Three lower bounds compared for a quadratic-plus-quartic potential in three dimensions

(a) A particle in three dimensions has H = −∇² + V with V = 9r⁴ − r²/4 (ħ²/2m = 1). E₀ is its lowest energy. Bound E₀ by a solvable potential, by a factorization and by Temple's inequality.
(b) As in (a), with V = 9r⁴ − r²/2.

Bounds are rounded outwards (lower ones down, upper ones up), and energy variances are rounded up. Gaps, percentages and ratios of misses come from the rounded numbers as printed.

(a) The ground state has no node, so work among radial states. Here ∇²ψ = ψ″ + 2ψ′/r, with weight r².

The harmonic potential V₀ = 9r² has levels eₙ = 3(4n + 3). Since
  V − V₀ + 12/5 = 9r⁴ − 37r²/4 + 12/5 = 9(r² − 37/72)² + 67/2880 ≥ 0
min–max gives E₀ ≥ 9 − 12/5 = 33/5.

For real W(r), integrating ‖ψ′ + Wψ‖² by parts gives H = A†A + U, with A = d/dr + W and U = V + div W − W², where div W = W′ + 2W/r (it is enough to treat ψ that vanish near r = 0). As A†A ≥ 0, E₀ ≥ inf U, and a number lies under U if the difference can be written with no negative term. With W = br² + ar, U = (9 − b²)r⁴ − 2abr³ − (a² + 1/4)r² + 4br + 3a, and inf U is largest near a = 2.44 and b = 1.07. For W = r² + 5r/2,
  div W = 4r + 15/2 and W² = r⁴ + 5r³ + 25r²/4
  U = 8r⁴ − 5r³ − 13r²/2 + 4r + 15/2
  U − 359/50 = 8r⁴ − 5r³ − 13r²/2 + 4r + 8/25 = (r − 4/5)²(8r² + 39r/5 + 19/50) + (12/25)(r − 2/5)² ≥ 0
so E₀ ≥ 359/50 = 7.18.

Let E₁ be the next level in this sector. The harmonic potential V₀ = 16r² has levels eₙ = 4(4n + 3). Since
  V − V₀ + 59/8 = 9r⁴ − 65r²/4 + 59/8 = 9(r² − 65/72)² + 23/576 ≥ 0
min–max gives E₁ ≥ 28 − 59/8 = 165/8. If E₁ ≥ ρ, then (H − E₀)(H − ρ) ≥ 0, so a state of mean energy η < ρ and variance σ² gives Temple's bounds η − σ²/(ρ − η) ≤ E₀ ≤ η.

For ψ = φ = e^(−7r²/4), (H − 21/2)ψ = (9r⁴ − 25r²/2)φ. Averaging over the normalized φ², ⟨rⁿ⁺²⟩/⟨rⁿ⟩ = (n + 3)/7, so ⟨r²⟩ = 3/7, ⟨r⁴⟩ = 15/49, ⟨r⁶⟩ = 15/49 and ⟨r⁸⟩ = 135/343. Then
  (ψ, (H − 21/2)ψ) = ⟨9r⁴ − 25r²/2⟩ = 135/49 − 75/14 = −255/98
  ‖(H − 21/2)ψ‖² = ⟨81r⁸ − 225r⁶ + 625r⁴/4⟩ = 10935/343 − 3375/49 + 9375/196 = 14865/1372
so η = 21/2 − 255/98 = 387/49 and σ² = 14865/1372 − (255/98)² < 4.07. Thus E₀ ≥ 387/49 − 4.07/(165/8 − 387/49) > 7.57.

So 7.57 ≤ E₀ ≤ 7.90, a gap of 4.2% of the zero-point energy (7.80). Numerically (uncertified) E₀ ≈ 7.795. On the same scale the lower bounds 6.60, 7.18 and 7.57 miss it by 15%, 7.9% and 2.9%, and the upper by 1.3%. Here Temple's inequality comes 0.615/0.225 ≈ 2.7 times closer than the factorization.

(b) The harmonic potential V₀ = 9r² has levels eₙ = 3(4n + 3). Since
  V − V₀ + 13/5 = 9r⁴ − 19r²/2 + 13/5 = 9(r² − 19/36)² + 67/720 ≥ 0
min–max gives E₀ ≥ 9 − 13/5 = 32/5.

With W = kr² + br + a, U = (9 − k²)r⁴ − 2bkr³ − (2ak + b² + 1/2)r² + (4k − 2ab)r + 3b − a² + 2a/r, and inf U is largest near a = 0.244, b = 1.38 and k = 2.11. For W = 2r² + 3r/2 + 1/5,
  div W = 8r + 9/2 + 2/(5r) and W² = 4r⁴ + 6r³ + 61r²/20 + 3r/5 + 1/25
  U = 5r⁴ − 6r³ − 71r²/20 + 37r/5 + 223/50 + 2/(5r)
  r(U − 151/20) = 5r⁵ − 6r⁴ − 71r³/20 + 37r²/5 − 309r/100 + 2/5 = (r − 3/10)²[5r(r − 4/5)² + 5(r − 9/10)² + 209/6700] + (729/6700)(r − 74/135)² ≥ 0
so E₀ ≥ 151/20 = 7.55.

The harmonic potential V₀ = 16r² has levels eₙ = 4(4n + 3). Since
  V − V₀ + 38/5 = 9r⁴ − 33r²/2 + 38/5 = 9(r² − 11/12)² + 3/80 ≥ 0
min–max gives E₁ ≥ 28 − 38/5 = 102/5.

For ψ = φ = e^(−7r²/4), (H − 21/2)ψ = (9r⁴ − 51r²/4)φ. Averaging over the normalized φ², ⟨rⁿ⁺²⟩/⟨rⁿ⟩ = (n + 3)/7, so ⟨r²⟩ = 3/7, ⟨r⁴⟩ = 15/49, ⟨r⁶⟩ = 15/49 and ⟨r⁸⟩ = 135/343. Then
  (ψ, (H − 21/2)ψ) = ⟨9r⁴ − 51r²/4⟩ = 135/49 − 153/28 = −531/196
  ‖(H − 21/2)ψ‖² = ⟨81r⁸ − 459r⁶/2 + 2601r⁴/16⟩ = 10935/343 − 6885/98 + 39015/784 = 62505/5488
so η = 21/2 − 531/196 = 1527/196 and σ² = 62505/5488 − (531/196)² < 4.05. Thus E₀ ≥ 1527/196 − 4.05/(102/5 − 1527/196) > 7.469.

So 7.550 ≤ E₀ ≤ 7.791, a gap of 3.1% of the zero-point energy (7.69). Numerically (uncertified) E₀ ≈ 7.6853. On the same scale the lower bounds 6.400, 7.550 and 7.469 miss it by 17%, 1.8% and 2.8%, and the upper by 1.4%. Here the factorization comes 0.2163/0.1353 ≈ 1.6 times closer than Temple's inequality.